Handy–Bessis bounds for the potential −3/r inside a hard wall at r = 3 (three dimensions, ℓ = 2)

A particle in three dimensions has H = ½p² + V(r) inside a hard wall at r = 3, with V = −3/r and ħ = m = 1. Its angular momentum is ℓ = 2. Bound the lowest level of this sector, E₀.

Bounds, including derived ones, are rounded outwards (lower ones down, upper ones up). Widths and widening factors come from the printed numbers.

The reduced radial function u obeys −0.5u″ + Uu = Eu, with U = 3r⁻² − 3r⁻¹, and vanishes at the origin like r³. The lowest state has no node, so μₜ = ∫rᵗ Gu dr, with G = r³, are the moments of a positive measure. For a test function Gh, (H − E)Gh = GR with
  R = −0.5h″ − 3r⁻¹h′ + (−3r⁻¹ − E)h.
At E = E₀, ∫GRu dr = −σh(3), where σ = 0.5r³ |u′| at r = 3. Taking h = rᵗ gives
  −Eμₜ − 3μₜ₋₁ − 0.5t(t + 5)μₜ₋₂ + σ·3ᵗ = 0
With μ₀ = 1, in terms of E and μ₁,
  σ = 1.5 − 0.5E + 0.5Eμ₁
  μ₋₁ = (3 − 3E + Eμ₁)/6

Their Hankel matrix must be positive, also when weighted by 3r⁻¹ − 1. Where that fails, some h has R > 0 and is not negative at a wall, which the integral above forbids at E₀. At E = 0.08,
  h = r⁴ − 13r³ + 68r² − 170.1r + 168.305
  h′ = 4r³ − 39r² + 136r − 170.1
  h″ = 12r² − 78r + 136
  R = −0.08r⁴ − 1.96r³ + 15.56r² − 34.392r + 20.8356 + 5.385r⁻¹
R is positive for 0 < r < 3, with minimum 0.0081 at r ≈ 1.93. As h > 0 too, the local energy E + R/h exceeds E, and E₀ > 0.08 (Barta).
At E = 0.134,
  h = −r⁴ + 14r³ − 79.3r² + 212.3r − 220.194
  h′ = −4r³ + 42r² − 158.6r + 212.3
  h″ = −12r² + 84r − 158.6
  R = 0.134r⁴ + 1.124r³ − 13.3738r² + 41.4518r − 52.294004 + 23.682r⁻¹
R is positive for 0 < r < 3, with minimum 0.0086 at r ≈ 2.41. Here h(3) = 0.006, and h changes sign just inside the wall. Kept only where h < 0, so that hR < 0, the test function is a trial state of energy below E, so E₀ < 0.134.
The table has the best bounds found as more moments are used, each with an exactly checked h. Diagonalization guides the search for E. The interval's width is relative to the first excitation energy in this sector, E₁ − E₀ ≈ 2.37.

moments up to | matrix size | E₀ | width | seconds
r² | 2 | [−4.1, 0.45] | 1.9 | 0.06
r⁴ | 3 | [0.091, 0.132] | 0.017 | 0.03
r⁶ | 4 | [0.126027, 0.126067] | 1.7×10⁻⁵ | 0.03
r⁸ | 5 | [0.12605669, 0.12605678] | 3.8×10⁻⁸ | 0.05

With moments up to r⁴: leaving out the matrix weighted by 3r⁻¹ − 1 widens the interval to [−1.5, 0.24], by a factor of 42.

E₀ is concave in the coefficient of r⁻¹ in V, with slope ⟨r⁻¹⟩. The same method gives E₀ ≥ −0.1202189 at −3.4 and E₀ ≥ 0.3674362 at −2.6. The chords to E₀ ≤ 0.12605678 at −3 put ⟨r⁻¹⟩ in [0.603, 0.616], and diagonalization gives 0.609.

Let E* be the lowest level for ℓ = 3. With test functions r⁴ h, and now μₜ = ∫rᵗ r⁴ u dr and σ = 0.5r⁴ |u′| at r = 3,
  R = −0.5h″ − 4r⁻¹h′ + (−3r⁻¹ − E)h
  −Eμₜ − 3μₜ₋₁ − 0.5t(t + 7)μₜ₋₂ + σ·3ᵗ = 0
  σ = 1.8 − 0.8E + 0.6Eμ₁
  μ₋₁ = 0.6 − 0.6E + 0.2Eμ₁
At E = 1.148,
  h = r⁴ − 100r³ + 990r² − 3468.3r + 4113.906
  h′ = 4r³ − 300r² + 1980r − 3468.3
  h″ = 12r² − 600r + 1980
  R = −1.148r⁴ + 111.8r³ − 858.52r² + 2511.6084r − 3227.864088 + 1531.482r⁻¹
R is positive for 0 < r < 3, with minimum 0.015 at r ≈ 2.52. Also h > 0, so E* > 1.148.
At E = 1.23,
  h = r⁴ − 75r² + 357r − 476.95
  h′ = 4r³ − 150r + 357
  h″ = 12r² − 150
  R = −1.23r⁴ − 3r³ + 70.25r² − 214.11r + 190.6485 + 2.85r⁻¹
R is positive for 0 < r < 3, with minimum 0.11 at r ≈ 2.26. Here h(3) = 0.05, and h changes sign just inside the wall, so E* < 1.23.
Moments up to r⁸ put E* in [1.15868073, 1.1586824], and E* − E₀ in [1.03262395, 1.03262571].